A particle in an octomino

A · B C D
E F G H ·

A to H are unit squares. Bound the lowest eigenvalue λ of the continuum −∇² in the lettered region, with ψ = 0 on its walls. How much does λ rise when one square is removed?

Bounds, including those on each rise, are rounded outwards (lower ones down, upper ones up). Gaps and rises come from the printed bounds.

Enlarging the region lowers λ, so the enclosing 5×2 box gives λ ≥ π²(1/25 + 1/4) ≥ 2.862. Rounding it into a disc of the same area 8 also lowers it (Faber–Krahn), so λ ≥ 2.4048²π/8 ≥ 2.271. Along a wall-to-wall chord of length ℓ, the kinetic energy is at least π²/ℓ² per unit probability. Summed over the axis-parallel chords through a point, 1/ℓ² is 1/16 + 1/4 = 5/16 in E, G and H; 1/9 + 1/4 = 13/36 in B and C; 1/16 + 1 = 17/16 in F; 1/9 + 1 = 10/9 in D; 1/4 + 1 = 5/4 in A. So λ ≥ 5π²/16 ≥ 3.084.

The inscribed 2×2 rectangle BCGH gives λ ≤ π²/2 ≤ 4.935. A better trial state mixes the normalized ground states of three rectangles, each extended by zero: u₁ on BCGH (2×2, level 4.935), u₂ on EFGH (4×1, level 10.49) and u₃ on BCD (3×1, level 10.97). Where they overlap, (∫uᵢuⱼ, ∫∇uᵢ·∇uⱼ) is (0.360, 1.12) for u₁u₂; (0.486, 1.74) for u₁u₃. These are rounded to the safe side, and ψ = 10u₁ + u₂ + u₃ has ∫ψ² ≥ 118.92 and ∫|∇ψ|² ≤ 572.16, so λ ≤ 4.812.

Hersch's method gives each shared edge its own number p, and adds p∫ψ² over that edge to the energy on one side and −p∫ψ² on the other, which changes nothing in total. Each square then separates into intervals with these Robin coefficients at their ends (∞ at walls), and λ is at least the lowest square's level. The table gives each interval's two coefficients and its ground state, with rounded constants and coordinates measured within the square, and adds up the exact levels, each rounded down.

square | x ends: ground state | y ends: ground state | level ≥
A | (∞, ∞): sin(πx) | (−2.4, ∞): sinh(2.36(1−y)) | 9.86 − 5.56 = 4.30
B | (∞, 0): sin(πx/2) | (−0.3, ∞): sin(1.35(1−y)) | 2.46 + 1.82 = 4.28
C | (0, 2.4): cos(1.13x) | (0.3, ∞): sin(1.74(1−y)) | 1.27 + 3.03 = 4.30
D | (−2.4, ∞): sinh(2.36(1−x)) | (∞, ∞): sin(πy) | −5.56 + 9.86 = 4.30
E | (∞, −1.4): sinh(1.14x) | (∞, 2.4): sin(2.36y) | −1.31 + 5.58 = 4.27
F | (1.4, −2.3): cosh(2.31x + 0.70) | (∞, ∞): sin(πy) | −5.35 + 9.86 = 4.51
G | (2.3, 0): cos(1.12(1−x)) | (∞, 0.3): sin(1.74y) | 1.25 + 3.03 = 4.28
H | (0, ∞): cos(πx/2) | (∞, −0.3): sin(1.35y) | 2.46 + 1.82 = 4.28

Hence λ ≥ 4.27, set by E. Subdividing tightens this. Each row below uses the optimal p on its grid for the lower bound, and Rayleigh–Ritz with piecewise biquadratic functions for the upper one. Graded parts grow as 1:3:5:… from both ends.

parts per side | numbers p | functions | lower | upper | gap/upper | time
1 | 8 | 17 | 4.30 | 4.59 | 6.3% | 6 ms
2 equal | 48 | 97 | 4.37 | 4.53 | 3.5% | 10 ms
4 equal | 224 | 449 | 4.442 | 4.513 | 1.6% | 30 ms
8 equal | 960 | 1921 | 4.476 | 4.508 | 0.71% | 80 ms
8 graded | 960 | 1921 | 4.489 | 4.506 | 0.38% | 80 ms
16 graded | 3968 | 7937 | 4.5001 | 4.5046 | 0.10% | 0.4 s

The certificate's 4.27 closes 83% of the gap between the chords' 3.084 and the upper bound 4.5046.

Removing a square can only raise λ. The same method encloses the new level, here for six of the squares, favouring the well-occupied ones, beside the (uncertified) probability that each held before. Rises are measured from [4.5001, 4.5046].

removed | probability | lower | upper | rise
A | <0.1% | 4.497 | 4.505 | at most 0.11%
B | 23% | 8.537 | 8.579 | 89% to 91%
C, which cuts off D | 27% | 8.028 | 8.061 | 78% to 80%
D | 0.8% | 4.694 | 4.699 | 4.2% to 4.5%
G, which cuts off AEF | 27% | 8.133 | 8.167 | 80% to 82%
H | 22% | 8.428 | 8.469 | 87% to 89%